Density-matrix bounds for H₃GeCl as the Ge–Cl bond stretches, (8e, 8o)

The model geometry is C3v, with these bond lengths in Å: Ge–Cl 2.16; each Ge–H 1.53. Angle: H1–Ge–H2 111°. From there Ge–Cl is set to r = 1.8, 2.16, 2.6, 3.1, 3.7, 4.3 and 5.4 Å, the pieces moving rigidly. At each point H is the Coulomb Hamiltonian of 8 electrons in the 8 natural orbitals of a ¹A′ CASSCF/def2-SVP solution, with 22 inner orbitals (16 a′, 6 a″) kept full. This finite model is defined by its integrals in double precision, and its lower bounds say nothing about the continuum.

Orbitals at 2.16 Å (Cs labels; main atomic weights):
1 (a′): σ(Ge–Cl, Ge–H); Ge 4s 51%, H 1s 32%
2 (a′): σ(Ge–Cl); Cl 3p 60%, Ge 4p 22%
3 (a′): σ(Ge–H1); Ge 4p 40%, H1 1s 39%
4 (a″): σ(Ge–H2, Ge–H3); H2/H3 1s 58%, Ge 4p 40%
5 (a′): σ*(Ge–Cl, Ge–H); Ge 4s 45%, H 1s 45%
6 (a′): σ*(Ge–H1); Ge 4p 52%, H1 1s 27%
7 (a″): σ*(Ge–H2, Ge–H3); Ge 4p 52%, H2/H3 1s 40%
8 (a′): σ*(Ge–Cl); Ge 4p 51%, Cl 3p 16%, non-valence 24%

E(r) is H's lowest singlet eigenvalue, in millihartree (mEh) from −2536.237 hartree. The correlation energy will mean its depth below the restricted Hartree–Fock solution of H that is reached from Φ, the closed-shell determinant of these orbitals with most weight in that state. How do the lower bounds hold up along this path, and do MP2 or coupled cluster fall below them?

Energy bounds are rounded outwards (lower ones down, upper ones up), and MP2, CCSD and CCSD(T) energies towards E. The bounds' gaps, and the percentages that follow, come from the printed numbers.

⟨H⟩ is linear in the one- and two-electron density matrices (the moments), so its minimum under conditions that every state obeys is a lower bound, here certified in interval arithmetic. The minimizing moments are called the optimum. With annihilators a, occupations n = a†a and their total N, ⟨B†B⟩ ≥ 0 for any linear combination B of monomials aa (D), a†a† (Q) or a†a (G). For aaa (T1) or a†aa (T2), the three-electron terms cancel in ⟨B†B + BB†⟩ ≥ 0. The moments are spin-invariant, and obey the sum rules ⟨X(N − 8)⟩ = ⟨XS_z⟩ = 0 for X = 1 or a†a.

Full CI gives the trial state Ψ (¹A′), which is numerically exact, so the gaps below are the lower bounds' own slack.
r | natural occupations | weight of Φ | correlation energy | E ≤
1.8 Å | 1.99 1.98 1.98 1.98 0.03 0.02 0.02 0.01 | 0.96 | 50.4 | 26.664
2.16 Å | 1.99 1.98 1.97 1.97 0.03 0.02 0.02 0.02 | 0.96 | 54.6 | −54.902
2.6 Å | 1.98 1.97 1.97 1.95 0.05 0.02 0.02 0.02 | 0.94 | 62.7 | −28.440
3.1 Å | 1.98 1.97 1.97 1.87 0.13 0.03 0.02 0.02 | 0.90 | 75.7 | 20.707
3.7 Å | 1.98 1.97 1.97 1.61 0.40 0.03 0.02 0.02 | 0.77 | 104 | 58.367
4.3 Å | 1.99 1.97 1.97 1.29 0.71 0.03 0.02 0.02 | 0.62 | 140 | 70.978
5.4 Å | 1.99 1.97 1.97 1.05 0.95 0.03 0.02 0.02 | 0.51 | 181 | 74.407

Lower bounds, with each gap as a share of the correlation energy:
r | DQ | DQG | DQG+T1 | DQG+T1+T2
1.8 Å | −20.0 (93%) | 21.56 (10%) | 26.017 (1.3%) | 26.641 (0.046%)
2.16 Å | −120.2 (120%) | −63.11 (15%) | −56.226 (2.4%) | −54.950 (0.088%)
2.6 Å | −97.5 (110%) | −38.23 (16%) | −30.253 (2.9%) | −28.521 (0.13%)
3.1 Å | −49.9 (93%) | 9.67 (15%) | 18.38 (3.1%) | 20.585 (0.16%)
3.7 Å | −19.1 (74%) | 45.99 (12%) | 55.47 (2.8%) | 58.197 (0.16%)
4.3 Å | −10.5 (58%) | 58.52 (8.9%) | 68.06 (2.1%) | 70.790 (0.13%)
5.4 Å | −9.4 (46%) | 62.29 (6.7%) | 71.68 (1.5%) | 74.210 (0.11%)
mean seconds | 0.5 | 0.7 | 1.6 | 11

Next is the DQG optimum, uncertified. An eigenvalue is the least value of a condition's mean square over B with coefficients of norm 1 (– if above −10⁻⁵).
r | DQG gap | largest difference from Ψ's occupations | T1 eigenvalue | T2 eigenvalue | gap closed by T1
1.8 Å | 5.104 | 0.0033 | −0.0055 | −0.0080 | 87%
2.16 Å | 8.208 | 0.0067 | −0.0068 | −0.011 | 84%
2.6 Å | 9.79 | 0.0087 | −0.0085 | −0.014 | 81%
3.1 Å | 11.037 | 0.010 | −0.0099 | −0.015 | 79%
3.7 Å | 12.377 | 0.012 | −0.011 | −0.018 | 77%
4.3 Å | 12.458 | 0.014 | −0.012 | −0.019 | 77%
5.4 Å | 12.117 | 0.012 | −0.012 | −0.019 | 77%

At 2.16 Å, Ψ has the leading weights |22220000⟩ 0.959, |20220002⟩ 0.0033, |12121100⟩ 0.0030 (digits are occupations of that point's natural orbitals, in order). The DQG optimum violates T2, for example on orbitals 1 [σ(Ge–Cl, Ge–H)] and 5 [σ*(Ge–Cl, Ge–H)]. For B = a†₁↓a₅↑a₁↑ (braces are anticommutators), {B†, B} = n₁↑(1−n₁↓)n₅↑ + (1−n₁↑)n₁↓(1−n₅↑) = n₁↓ − n₁↑n₁↓ + n₁↑n₅↑ − n₁↓n₅↑ has the mean 0.0040 in Ψ, but −0.0014 in that optimum. Alone, this inequality gives E ≥ −63.05, closing 0.7% of the gap.

At 4.3 Å, where the DQG gap is largest in mEh, Ψ has the leading weights |22220000⟩ 0.622, |22202000⟩ 0.342, |11220110⟩ 0.0022. The DQG optimum violates T2, for example on orbitals 1 [σ(Ge–H)], 5 [σ*(Ge–Cl)] and 6 [σ*(Ge–H)]. Take B₁ = a†₅↓a₅↑a₁↓ and B₂ = a†₅↓a₆↑a₁↓.
rounded mean of | Ψ | DQG
{B₁†, B₁} = n₁↓n₅↑(1−n₅↓) + (1−n₁↓)(1−n₅↑)n₅↓ = n₅↓ + n₁↓n₅↑ − n₁↓n₅↓ − n₅↑n₅↓ | 0.0026 | 0.0038
{B₂†, B₂} = n₁↓(1−n₅↓)n₆↑ + (1−n₁↓)n₅↓(1−n₆↑) | 0.0091 | 0.0035
{B₁†, B₂} = [n₁↓(1−n₅↓) − (1−n₁↓)n₅↓]a†₅↑a₆↑ = (n₁↓ − n₅↓)a†₅↑a₆↑ | 0.0024 | 0.0067
In the last column the cross term's size exceeds the Cauchy–Schwarz limit √(0.0038×0.0035) = 0.0036. For B = B₁ − B₂, ⟨B†B + BB†⟩ = 0.0038 + 0.0035 − 2×0.0067 = −0.0061, against 0.0069 in Ψ. Alone, this 2×2 block gives E ≥ 58.59, closing 0.6% of the gap.

That optimum also violates T1, for example on orbitals 1 [σ(Ge–H)], 4 [σ(Ge–Cl)], 5 [σ*(Ge–Cl)] and 6 [σ*(Ge–H)]. Take B₁ = a₆↓a₄↑a₁↑ and B₂ = a₅↓a₄↑a₁↑.
rounded mean of | Ψ | DQG
{B₁†, B₁} = n₁↑n₄↑n₆↓ + (1−n₁↑)(1−n₄↑)(1−n₆↓) = 1 − n₁↑ − n₄↑ − n₆↓ + n₁↑n₄↑ + n₁↑n₆↓ + n₄↑n₆↓ | 0.0084 | 0.0042
{B₂†, B₂} = n₁↑n₄↑n₅↓ + (1−n₁↑)(1−n₄↑)(1−n₅↓) | 0.0018 | 0.0018
{B₁†, B₂} = [n₁↑n₄↑ − (1−n₁↑)(1−n₄↑)]a†₆↓a₅↓ = −(1 − n₁↑ − n₄↑)a†₆↓a₅↓ | 0.0028 | 0.0050
In the last column the cross term's size exceeds the Cauchy–Schwarz limit √(0.0042×0.0018) = 0.0027. For B = B₁ − B₂, ⟨B†B + BB†⟩ = 0.0042 + 0.0018 − 2×0.0050 = −0.0040, against 0.0046 in Ψ. Alone, this 2×2 block gives E ≥ 58.57, closing 0.4% of the gap.

At 5.4 Å, Ψ has the leading weights |22220000⟩ 0.507, |22202000⟩ 0.457, |11220110⟩ 0.0018. The DQG optimum violates T2, for example on orbitals 1 [σ(Ge–H)], 2 [σ(Ge–H1)] and 3 [σ(Ge–H2, Ge–H3)]. For B = a†₁↓a₃↑a₂↑, {B†, B} = (1−n₁↓)n₂↑n₃↑ + n₁↓(1−n₂↑)(1−n₃↑) = n₁↓ − n₁↓n₂↑ − n₁↓n₃↑ + n₂↑n₃↑ has the mean 0.003 in Ψ, but −0.002 in that optimum. Alone, this inequality, the better of two tried, gives E ≥ 62.32, closing 0.2% of the gap.

MP2, CCSD (iterated from the CISD amplitudes) and CCSD(T) are floating-point values for the same H, on the restricted Hartree–Fock solution that Φ relaxes to. A value below a lower bound is marked with the first rung that shows it. Unmarked values lie above E.
r | HOMO–LUMO gap (hartree) | MP2 | CCSD | CCSD(T)
1.8 Å | 0.90 | 43.8 | 26.821 | 26.715
2.16 Å | 0.80 | −36.2 | −54.66 | −54.820
2.6 Å | 0.59 | −5.9 | −28.03 | −28.307
3.1 Å | 0.40 | 50.4 | 21.45 | 20.91
3.7 Å | 0.26 | 104.6 | 60.03 | 58.458
4.3 Å | 0.19 | 135.2 | 73.6 | 69.69 < DQG+T1+T2
5.4 Å | 0.12 | 139.1 | 77.7 | 70.0 < DQG+T1
CCSD(T) is below this H's exact energy at 4.3 Å and 5.4 Å, at 5.4 Å by at least 74.210 − 70.0 = 4.21 mEh (2.3% of the correlation energy).

One point's lower bound and another's upper bound enclose E(5.4 Å) − E(2.16 Å), which the trial energies put at 129.309.
conditions | at least | at most | width over that
DQG | 62.29 − (−54.902) = 117.192 | 74.407 − (−63.11) = 137.517 | 16%
DQG+T1 | 71.68 − (−54.902) = 126.582 | 74.407 − (−56.226) = 130.633 | 3.1%
DQG+T1+T2 | 74.210 − (−54.902) = 129.112 | 74.407 − (−54.950) = 129.357 | 0.19%
DQG proves that 2.16 Å is the lowest of these points in this orbital space, whereas DQ cannot rule out 2.6 Å.